23 free fermions in an undecomino

· · · A ·
· · · B C
D E F G H
I J · K ·

A to K are unit squares. Spinless fermions fill the lowest 23 levels λₙ of the continuum −∇² in their union, which has hard walls. Bound each level and the total energy. Which level is sin πx sin πy?

Bounds are rounded outwards (lower ones down, upper ones up). Gaps and percentages come from the printed bounds.

With area 11, the Li–Yau bound on the sum is 2π×23²/11 ≥ 302.1. Cutting the region into rectangles, and freeing each side that isn't entirely wall, lowers every level. A rectangle's levels are π² times the sum of (half-waves/length)² along x and y:

piece | size | hard on | levels/π²
A | 1×1 | left, right, top | 1 + (1/2)² = 5/4; too high: 1 + (3/2)² = 13/4
BCGH | 2×2 | right | (1/4)² + 0 = 1/16; (1/4)² + (1/2)² = 5/16; (3/4)² + 0 = 9/16; (3/4)² + (1/2)² = 13/16; (1/4)² + 1 = 17/16; (3/4)² + 1 = 25/16; (5/4)² + 0 = 25/16; (5/4)² + (1/2)² = 29/16; (1/4)² + (3/2)² = 37/16; (5/4)² + 1 = 41/16; (3/4)² + (3/2)² = 45/16; too high: (7/4)² + 0 = 49/16
DEIJ | 2×2 | left, bottom, top | (1/4)² + (1/2)² = 5/16; (3/4)² + (1/2)² = 13/16; (1/4)² + 1 = 17/16; (3/4)² + 1 = 25/16; (5/4)² + (1/2)² = 29/16; (1/4)² + (3/2)² = 37/16; (5/4)² + 1 = 41/16; (3/4)² + (3/2)² = 45/16; too high: (7/4)² + (1/2)² = 53/16
F | 1×1 | bottom, top | 0 + 1 = 1; 1 + 1 = 2; too high: 0 + 2² = 4
K | 1×1 | left, right, bottom | 1 + (1/2)² = 5/4; too high: 1 + (3/2)² = 13/4

Hard partitions raise every level:

piece | size | levels/π²
A, F, K | 1×1 | 1 + 1 = 2; too high: 1 + 2² = 5
BCGH, DEIJ | 2×2 | (1/2)² + (1/2)² = 1/2; (1/2)² + 1 = 5/4; 1 + (1/2)² = 5/4; 1 + 1 = 2; (1/2)² + (3/2)² = 5/2; (3/2)² + (1/2)² = 5/2; 1 + (3/2)² = 13/4; (3/2)² + 1 = 13/4; (1/2)² + 2² = 17/4; 2² + (1/2)² = 17/4; too high: (3/2)² + (3/2)² = 9/2

Crouzeix–Raviart levels μₙ on triangles of diameter at most h give 1/λₙ ≤ 1/μₙ + (0.1893h)² (Liu). This proves λ₂₉ ≥ 43.3, which lets the Lehmann–Goerisch method turn 28 piecewise polynomial Ritz functions into lower bounds. Level by level, there are four lower bounds and two upper ones:

n | ≥ cut | ≥ enclosing 5×4 box | ≥ Liu | ≥ Lehmann | ≤ Ritz | ≤ partitioned
1 | 0.61 | 1.01 | 4.13 | 4.1704 | 4.1705 | 4.94
2 | 3.08 | 2.19 | 4.68 | 4.7003 | 4.7004 | 4.94
3 | 3.08 | 2.86 | 8.35 | 8.4496 | 8.4497 | 12.34
4 | 5.55 | 4.04 | 10.09 | 10.1744 | 10.1745 | 12.34
5 | 8.01 | 4.16 | 10.55 | 10.6286 | 10.6287 | 12.34
6 | 8.01 | 5.94 | 12.25 | 12.3142 | 12.3143 | 12.34
7 | 9.86 | 6.02 | 13.59 | 13.6937 | 13.6938 | 19.74
8 | 10.48 | 6.93 | 14.32 | 14.4367 | 14.4368 | 19.74
9 | 10.48 | 7.13 | 15.05 | 15.1423 | 15.1424 | 19.74
10 | 12.33 | 8.78 | 17.29 | 17.4296 | 17.4297 | 19.74
11 | 12.33 | 9.10 | 19.60 | 19.7392 | 19.7393 | 19.74
12 | 15.42 | 10.26 | 21.21 | 21.4176 | 21.4177 | 24.68
13 | 15.42 | 10.48 | 21.98 | 22.2505 | 22.2507 | 24.68
14 | 15.42 | 11.44 | 23.42 | 23.7067 | 23.7068 | 24.68
15 | 17.88 | 11.86 | 24.23 | 24.5099 | 24.5101 | 24.68
16 | 17.88 | 12.33 | 26.37 | 26.6981 | 26.6983 | 32.08
17 | 19.73 | 13.42 | 27.89 | 28.2503 | 28.2506 | 32.08
18 | 22.82 | 14.82 | 28.92 | 29.2553 | 29.2557 | 32.08
19 | 22.82 | 15.42 | 30.08 | 30.4943 | 30.4949 | 32.08
20 | 25.29 | 15.81 | 31.21 | 31.6050 | 31.6060 | 41.95
21 | 25.29 | 16.18 | 33.28 | 33.7665 | 33.7677 | 41.95
22 | 27.75 | 16.67 | 36.27 | 36.9768 | 36.9797 | 41.95
23 | 27.75 | 17.00 | 37.40 | 38.0026 | 38.0059 | 41.95

Below, bracketing sums the cut and partitioned columns, and the finer Liu row and the last row sum theirs. The other rows are separate runs. Rows with a polynomial degree use Lehmann–Goerisch and Ritz, on meshes that are plain or graded towards the re-entrant corners. Liu's totals are compared with the last upper bound.

method | size | total ≥ | total ≤ | gap/upper | time
bracketing | 5 and 5 pieces | 337 | 553 | 39% | –
Liu, h = 0.35 | 488 edges | 406.5 | – | 15% | 60 ms
Liu, h = 0.088 | 8288 edges | 472.1 | – | 1.2% | 1.2 s
degree 2 | 137 functions | no bound, as Ritz value 28 is 47.06 | 508.2 | – | 10 ms
degree 3 | 337 functions | no bound, as Ritz value 28 is 43.36 | 480.2 | – | 20 ms
degree 3, graded | 847 functions | 438 | 480 | 8.8% | 90 ms
degree 5, graded | 3901 functions | 477.812 | 477.825 | 0.0027% | 0.4 s

The function sin πx sin πy vanishes on every grid line, so 2π² = 19.739… is an exact level. Only the enclosure of λ₁₁ contains it, so it is that level, and simple. It has 11 nodal domains, which is all that Courant's theorem allows.